Excited levels of a Song–Lin-type potential for bottom–charm mesons, bounded by tangent power laws

In the continuum in three dimensions, H = −0.4∇² + V(r), in GeV and GeV⁻¹, for a reduced mass of 1.25, with V(r) = −0.6/√r + 0.5√r. A level (n,ℓ) has n radial nodes and angular momentum ℓ. Bound (0,5), (1,4), (3,1), (0,8), (3,4), (2,8), (0,12), (8,1) and (0,20), with errors relative to each level's kinetic energy.

Bounds are rounded outwards (lower ones down, upper ones up). Errors and gaps come from the printed numbers.

Here V′ = 0.05(6/r + 5)/√r is positive, and V″ = −0.025(18 + 5r)/r^(5/2). If V is a convex function of h(r), each tangent c + a h lies below V and bounds every level from below, by min–max. Concavity gives upper bounds. Any contact radius t is valid. The tables round the best t, and give the tangent's a and c, the level in the potential a h, and the bound that results. Errors are measured from the middle of the node count's intervals, in the last table.

For h = −1/r, rV″ + 2V′ = 0.075(2/r + 5)/√r is positive, so V is convex in h. Then a = 0.05√t (6 + 5t) and c = 0.75√t − 0.3/√t. The Coulomb levels give E ≥ c − 0.625a²/N², with N = n + ℓ + 1. This is best where t³V′ = 0.05t^(3/2) (6 + 5t) equals 0.8N².
level | N | t | a | c | level of a h | lower | error
(0,5) | 6 | 6.2 | 4.6065 | 1.7470 | −0.3684 | 1.378 | 8.8%
(1,4) | 6 | 6.2 | 4.6065 | 1.7470 | −0.3684 | 1.378 | 25%
(3,1) | 5 | 5.3 | 3.741 | 1.5963 | −0.3499 | 1.246 | 64%
(0,8) | 9 | 8.8 | 7.416 | 2.1237 | −0.4244 | 1.699 | 6.0%
(3,4) | 8 | 7.9 | 6.394329 | 2.001285 | −0.399291 | 1.601 | 43%
(2,8) | 11 | 10.4 | 9.352 | 2.3257 | −0.4518 | 1.873 | 24%
(0,12) | 13 | 11.9 | 11.2976 | 2.5003 | −0.4720 | 2.028 | 4.3%
(8,1) | 10 | 9.6 | 8.366 | 2.2270 | −0.4374 | 1.789 | 78%
(0,20) | 21 | 17.7 | 19.8787 | 3.0840 | −0.5600 | 2.524 | 2.7%

For h = r², rV″ − V′ = −0.375(2/r + 1)/√r is negative, so V is concave in h. Then a = 0.025(6 + 5t)/t^(5/2) and c = 0.375(t − 2)/√t. The oscillator gives E ≤ c + M√(0.4a), with M = 4n + 2ℓ + 3. This is best where t³V′ = 0.05t^(3/2) (6 + 5t) equals 0.2M².
level | M | t | a | c | level of a h | upper | error
(0,5) | 13 | 6.7 | 0.008499 | 0.6809 | 0.7580 | 1.439 | 7.3%
(1,4) | 15 | 7.5 | 0.007060 | 0.7531 | 0.7971 | 1.551 | 19%
(3,1) | 17 | 8.4 | 0.005868 | 0.8281 | 0.8236 | 1.652 | 38%
(0,8) | 19 | 9.2 | 0.005064 | 0.8902 | 0.8551 | 1.746 | 5.0%
(3,4) | 23 | 10.8 | 0.0039132 | 1.0042 | 0.9100 | 1.915 | 28%
(2,8) | 27 | 12.3 | 0.003180 | 1.1013 | 0.9630 | 2.065 | 17%
(0,12) | 27 | 12.3 | 0.003180 | 1.1013 | 0.9630 | 2.065 | 3.5%
(8,1) | 37 | 16 | 0.0020996 | 1.3125 | 1.0723 | 2.385 | 38%
(0,20) | 43 | 18.1 | 0.0017309 | 1.4191 | 1.1314 | 2.551 | 2.1%

For h = −1/√r, rV″ + 3V′/2 = 0.25/√r is positive, so V is convex in h. Then a = 0.6 + 0.5t and c = √t. By scaling, E ≥ c + 0.4ε(2.5a)^(4/3), where ε is a node-count bound for −∇² − 1/√r.
level | ε | t | a | c | level of a h | lower | error
(0,5) | −0.14131 | 6.3 | 3.7500 | 2.5100 | −1.1174 | 1.392 | 5.1%
(1,4) | −0.13769 | 6.5 | 3.8500 | 2.5495 | −1.1276 | 1.421 | 14%
(3,1) | −0.14402 | 6.2 | 3.7000 | 2.4900 | −1.1186 | 1.371 | 33%
(0,8) | −0.1083 | 8.9 | 5.0500 | 2.9833 | −1.2735 | 1.709 | 3.7%
(3,4) | −0.11022 | 8.7 | 4.9500 | 2.9496 | −1.2620 | 1.687 | 24%
(2,8) | −0.09224 | 10.8 | 6.0000 | 3.2863 | −1.3649 | 1.921 | 14%
(0,12) | −0.084965 | 12 | 6.6000 | 3.4641 | −1.4276 | 2.036 | 2.6%
(8,1) | −0.088178 | 11.5 | 6.3500 | 3.3912 | −1.4073 | 1.983 | 40%
(0,20) | −0.061851 | 17.8 | 9.50000 | 4.21900 | −1.68898 | 2.5300 | 1.6%

For h = √r, rV″ + V′/2 = −0.3/r^(3/2) is negative, so V is concave in h. Then a = 0.6/t + 0.5 and c = −1.2/√t. By scaling, E ≤ c + 0.4ε(2.5a)^(4/5), where ε is a node-count bound for −∇² + √r.
level | ε | t | a | c | level of a h | upper | error
(0,5) | 3.4425 | 6.5 | 0.592308 | −0.47068 | 1.88505 | 1.4144 | 0.84%
(1,4) | 3.5728 | 7 | 0.585714 | −0.453557 | 1.938962 | 1.4855 | 2.3%
(3,1) | 3.6474 | 7.3 | 0.58219 | −0.4441 | 1.9699 | 1.526 | 6.2%
(0,8) | 4.0232 | 9 | 0.5666667 | −0.400000 | 2.126404 | 1.7265 | 0.44%
(3,4) | 4.1727 | 9.7 | 0.56186 | −0.3853 | 2.1904 | 1.806 | 3.2%
(2,8) | 4.5308 | 11.6 | 0.551724 | −0.35233 | 2.34404 | 1.9918 | 1.4%
(0,12) | 4.6426 | 12.2 | 0.549180 | −0.34356 | 2.39301 | 2.0495 | 0.23%
(8,1) | 4.958 | 13.9 | 0.54317 | −0.3219 | 2.5332 | 2.212 | 4.5%
(0,20) | 5.6054 | 17.9 | 0.53351955 | −0.2836317 | 2.8231820 | 2.53956 | 0.10%

A validated node count gives the true levels. They are shown with the gap between the best bounds above, the uncertified kinetic energy and mean radius, and the local power 1 + rV″/V′ there:
level | E between | envelope gap | ⟨T⟩ | ⟨r⟩ | power
(0,5) | 1.41123 and 1.41124 | 5.9% | 0.378 | 6.56 | 0.35
(1,4) | 1.47645 and 1.47646 | 17% | 0.390 | 7.23 | 0.36
(3,1) | 1.5012 and 1.5013 | 39% | 0.399 | 7.74 | 0.37
(0,8) | 1.72464 and 1.72465 | 4.1% | 0.426 | 9.09 | 0.38
(3,4) | 1.7919 and 1.7920 | 27% | 0.441 | 10.2 | 0.39
(2,8) | 1.98534 and 1.98535 | 15% | 0.470 | 11.9 | 0.41
(0,12) | 2.04837 and 2.04838 | 2.8% | 0.479 | 12.2 | 0.41
(8,1) | 2.1889 and 2.1890 | 45% | 0.511 | 14.8 | 0.43
(0,20) | 2.538991 and 2.538992 | 1.7% | 0.565 | 18.0 | 0.44

Of the eight steps between these levels in order of energy, the envelopes prove (0,5) < (1,4), (3,1) < (0,8), (3,4) < (2,8), (2,8) < (0,12) and (8,1) < (0,20). Convexity in −1/r itself (Baumgartner–Grosse–Martin) puts (1,4) above (0,5), in fact by 0.065.